Density-matrix bounds for HBeSiH₂ as the Be–Si bond stretches, (3e, 5o)

The model geometry is planar C2v, with these bond lengths in Å: Be–Si 2.12; Be–H1 1.34; Si–H2, Si–H3 1.49. Angles: Si–Be–H1 180°, H2–Si–Be 125°. From there Be–Si is set to r = 1.8, 2.12, 2.5, 3.1, 3.6, 4.2 and 5.3 Å, the pieces moving rigidly. At each point H is the Coulomb Hamiltonian of 3 electrons in the 5 natural orbitals of a ²B₁ CASSCF/cc-pVDZ solution, with 9 inner orbitals (6 a₁, 1 b₁, 2 b₂) kept full. The orbitals are instead those of ²A₁ at 5.3 Å. This finite model is defined by its integrals in double precision, and its lower bounds say nothing about the continuum.

Orbitals at 2.12 Å (C2v labels; main atomic weights; outer means beyond the valence shells):
1 (a₁): σ(Be–Si); Si 3p 47%, Si 3s 24%
2 (b₁): Si 3pπ
3 (b₂): σ*(Si–H); Si 3p 30%, Be 2p 22%, non-valence 31%
4 (a₁): partly outer
5 (b₁): outer

E(r) is H's lowest doublet eigenvalue, in millihartree (mEh) from −305.255 hartree. The correlation energy will mean its depth below Φ, the high-spin determinant of these orbitals with most weight in that state. How do the lower bounds hold up along this path, and what do they prove about its shape?

Energy bounds are rounded outwards (lower ones down, upper ones up). The gaps and percentages that follow come from the printed numbers, and are rounded up where marked ≤.

⟨H⟩ is linear in the one- and two-electron density matrices (the moments), so its minimum under conditions that every state obeys is a lower bound, here certified in interval arithmetic. The minimizing moments are called the optimum. With annihilators a, occupations n = a†a and their total N, ⟨B†B⟩ ≥ 0 for any linear combination B of monomials aa (D), a†a† (Q) or a†a (G). For aaa (T1) or a†aa (T2), the three-electron terms cancel in ⟨B†B + BB†⟩ ≥ 0. With S_z = S = 1/2, the sum rules are ⟨X(N↑ − 2)⟩ = ⟨X(N↓ − 1)⟩ = ⟨XS₊⟩ = 0 for X = 1 or a†a.

Full CI gives the trial state Ψ, which is numerically exact, so the gaps below are the lower bounds' own slack.
r | state | natural occupations | weight of Φ | correlation energy | E ≤
1.8 Å | ²B₁ | 1.96 1.00 0.02 0.01 0.01 | 0.97 | 24.7 | 10.848
2.12 Å | ²B₁ | 1.95 1.00 0.02 0.02 0.01 | 0.97 | 24.0 | −24.102
2.5 Å | ²B₁ | 1.94 1.00 0.03 0.02 0.01 | 0.97 | 24.7 | −6.290
3.1 Å | ²B₁ | 1.87 0.99 0.12 0.01 0.01 | 0.92 | 34.3 | 42.998
3.6 Å | ²B₁ | 1.71 1.00 0.29 0.01 0.00 | 0.81 | 52.1 | 73.410
4.2 Å | ²B₁ | 1.42 1.00 0.58 0.00 0.00 | 0.62 | 86.1 | 90.333
5.3 Å | ²A₁ | 1.89 1.00 0.09 0.02 0.00 | 0.95 | 29.1 | 67.272

Lower bounds, with each gap as a share of the correlation energy:
r | DQ | DQG | DQG+T1 | DQG+T1+T2
1.8 Å | −3.01 (56%) | 10.715 (0.54%) | 10.805 (0.17%) | 10.847 (≤ 0.0041%)
2.12 Å | −37.87 (57%) | −24.213 (0.46%) | −24.135 (0.14%) | −24.103 (≤ 0.0042%)
2.5 Å | −19.42 (53%) | −6.374 (0.34%) | −6.307 (0.069%) | −6.291 (≤ 0.0041%)
3.1 Å | 32.29 (31%) | 42.935 (0.18%) | 42.988 (0.029%) | 42.997 (≤ 0.0030%)
3.6 Å | 68.38 (9.7%) | 73.395 (0.029%) | 73.403 (0.013%) | 73.409 (≤ 0.0020%)
4.2 Å | 87.90 (2.8%) | 90.328 (0.0058%) | 90.329 (0.0046%) | 90.332 (≤ 0.0012%)
5.3 Å | 66.652 (2.1%) | 67.271 (≤ 0.0035%) | 67.271 (≤ 0.0035%) | 67.271 (≤ 0.0035%)
mean seconds | 0.02 | 0.05 | 0.08 | 0.2

Next is the DQG optimum, uncertified. An eigenvalue is the least value of a condition's mean square over B with coefficients of norm 1 (– if above −10⁻⁵). Points where its gap is at most 0.002 mEh are left out.
r | DQG gap | largest difference from Ψ's occupations | T1 eigenvalue | T2 eigenvalue | gap closed by T1
1.8 Å | 0.133 | 0.0005 | −0.00042 | −0.00073 | 68%
2.12 Å | 0.111 | 0.0004 | −0.00032 | −0.00058 | 70%
2.5 Å | 0.084 | 0.0003 | −0.00021 | −0.00036 | 80%
3.1 Å | 0.063 | 0.0005 | −0.00054 | −0.00072 | 84%
3.6 Å | 0.015 | 0.0002 | −0.00014 | −0.00029 | 53%
4.2 Å | 0.005 | 0.0008 | −0.00003 | −0.00007 | 20%

At 1.8 Å, where the DQG gap is largest in mEh, Ψ has the leading weights |21000⟩ 0.974, |01200⟩ 0.011, |11010⟩ 0.0039 (digits are occupations of that point's natural orbitals, in order). The DQG optimum violates T1, for example on orbitals 1 [σ(Be–Si)], 2 [Si 3pπ] and 4, 5 [outer]. Take B₁ = a₅↑a₄↓a₄↑, B₂ = a₄↓a₄↑a₂↑ and B₃ = a₄↑a₂↑a₁↓ (braces are anticommutators).
rounded mean of | Ψ | DQG
{B₁†, B₁} = n₄↑n₄↓n₅↑ + (1−n₄↑)(1−n₄↓)(1−n₅↑) = 1 − n₄↑ − n₄↓ − n₅↑ + n₄↑n₄↓ + n₄↑n₅↑ + n₄↓n₅↑ | 0.98507 | 0.98507
{B₂†, B₂} = n₂↑n₄↑n₄↓ + (1−n₂↑)(1−n₄↑)(1−n₄↓) | 0.00288 | 0.00298
{B₃†, B₃} = n₁↓n₂↑n₄↑ + (1−n₁↓)(1−n₂↑)(1−n₄↑) | 0.00170 | 0.00149
{B₁†, B₂} = [n₄↑n₄↓ − (1−n₄↑)(1−n₄↓)]a†₅↑a₂↑ = −(1 − n₄↑ − n₄↓)a†₅↑a₂↑ | −0.00420 | −0.00450
{B₁†, B₃} = [n₄↑ + (1−n₄↑)]a†₄↓a†₅↑a₂↑a₁↓ = a†₄↓a†₅↑a₂↑a₁↓ | 0.03155 | 0.03153
{B₂†, B₃} = [n₂↑n₄↑ − (1−n₂↑)(1−n₄↑)]a†₄↓a₁↓ = −(1 − n₂↑ − n₄↑)a†₄↓a₁↓ | 0.00125 | 0.00133
For B = B₁ + 11B₂ − 23B₃, the last column gives ⟨B†B + BB†⟩ = 0.98507 + 121×0.00298 + 529×0.00149 − 22×0.00450 − 46×0.03153 − 506×0.00133 = −0.08850, against 0.05665 in Ψ. Alone, this 3×3 block gives E ≥ 10.723, closing 6.0% of the gap.

That optimum also violates T2, for example on orbitals 2 [Si 3pπ] and 3 [σ*(Si–H)]. For B = a†₃↓a₃↑a₂↑, {B†, B} = n₂↑n₃↑(1−n₃↓) + (1−n₂↑)(1−n₃↑)n₃↓ = n₃↓ + n₂↑n₃↑ − n₂↑n₃↓ − n₃↑n₃↓ has the rounded mean 0.00000 in Ψ, but −0.00016 in that optimum. Alone, this inequality gives E ≥ 10.720, closing 3.8% of the gap.

At 2.12 Å, Ψ has the leading weights |21000⟩ 0.973, |01200⟩ 0.0096, |11010⟩ 0.0046. The DQG optimum violates T2, for example on orbitals 1 [σ(Be–Si)], 2 [Si 3pπ], 4 [partly outer] and 5 [outer]. Take B₁ = a†₁↓a₅↑a₄↑, B₂ = a†₁↓a₄↑a₂↑ and B₃ = a†₄↓a₄↑a₂↑.
rounded mean of | Ψ | DQG
{B₁†, B₁} = (1−n₁↓)n₄↑n₅↑ + n₁↓(1−n₄↑)(1−n₅↑) = n₁↓ − n₁↓n₄↑ − n₁↓n₅↑ + n₄↑n₅↑ | 0.97333 | 0.97323
{B₂†, B₂} = (1−n₁↓)n₂↑n₄↑ + n₁↓(1−n₂↑)(1−n₄↑) | 0.00437 | 0.00441
{B₃†, B₃} = n₂↑n₄↑(1−n₄↓) + (1−n₂↑)(1−n₄↑)n₄↓ | 0.00199 | 0.00180
{B₁†, B₂} = −[(1−n₁↓)n₄↑ − n₁↓(1−n₄↑)]a†₅↑a₂↑ = (n₁↓ − n₄↑)a†₅↑a₂↑ | −0.00380 | −0.00412
{B₁†, B₃} = [n₄↑ + (1−n₄↑)]a†₄↓a†₅↑a₂↑a₁↓ = a†₄↓a†₅↑a₂↑a₁↓ | 0.03420 | 0.03436
{B₂†, B₃} = −[n₂↑n₄↑ − (1−n₂↑)(1−n₄↑)]a†₄↓a₁↓ = (1 − n₂↑ − n₄↑)a†₄↓a₁↓ | 0.00172 | 0.00182
For B = B₁ + 9B₂ − 21B₃, the last column gives ⟨B†B + BB†⟩ = 0.97323 + 81×0.00441 + 441×0.00180 − 18×0.00412 − 42×0.03436 − 378×0.00182 = −0.08100, against 0.04993 in Ψ. Alone, this 3×3 block gives E ≥ −24.197, closing 14% of the gap.

That optimum also violates T1, for example on orbitals 1 [σ(Be–Si)], 2 [Si 3pπ], 4 [partly outer] and 5 [outer]. Take B₁ = a₅↑a₄↓a₄↑, B₂ = a₄↓a₄↑a₂↑ and B₃ = a₄↑a₂↑a₁↓.
rounded mean of | Ψ | DQG
{B₁†, B₁} = n₄↑n₄↓n₅↑ + (1−n₄↑)(1−n₄↓)(1−n₅↑) = 1 − n₄↑ − n₄↓ − n₅↑ + n₄↑n₄↓ + n₄↑n₅↑ + n₄↓n₅↑ | 0.98296 | 0.98301
{B₂†, B₂} = n₂↑n₄↑n₄↓ + (1−n₂↑)(1−n₄↑)(1−n₄↓) | 0.00437 | 0.00445
{B₃†, B₃} = n₁↓n₂↑n₄↑ + (1−n₁↓)(1−n₂↑)(1−n₄↑) | 0.00199 | 0.00184
{B₁†, B₂} = [n₄↑n₄↓ − (1−n₄↑)(1−n₄↓)]a†₅↑a₂↑ = −(1 − n₄↑ − n₄↓)a†₅↑a₂↑ | 0.00379 | 0.00390
{B₁†, B₃} = [n₄↑ + (1−n₄↑)]a†₄↓a†₅↑a₂↑a₁↓ = a†₄↓a†₅↑a₂↑a₁↓ | 0.03420 | 0.03436
{B₂†, B₃} = [n₂↑n₄↑ − (1−n₂↑)(1−n₄↑)]a†₄↓a₁↓ = −(1 − n₂↑ − n₄↑)a†₄↓a₁↓ | −0.00172 | −0.00182
For B = B₁ − 9B₂ − 22B₃, the last column gives ⟨B†B + BB†⟩ = 0.98301 + 81×0.00445 + 484×0.00184 − 18×0.00390 − 44×0.03436 − 396×0.00182 = −0.06874, against 0.04595 in Ψ. Alone, this 3×3 block gives E ≥ −24.203, closing 9.0% of the gap.

One point's lower bound and another's upper bound enclose E(5.3 Å) − E(2.12 Å), which the trial energies put at 91.374.
conditions | at least | at most | width over that
DQG | 67.271 − (−24.102) = 91.373 | 67.272 − (−24.213) = 91.485 | 0.12%
DQG+T1 | 67.271 − (−24.102) = 91.373 | 67.272 − (−24.135) = 91.407 | 0.037%
DQG+T1+T2 | 67.271 − (−24.102) = 91.373 | 67.272 − (−24.103) = 91.375 | 0.0022%
DQ proves that 2.12 Å is the lowest of these points in this orbital space.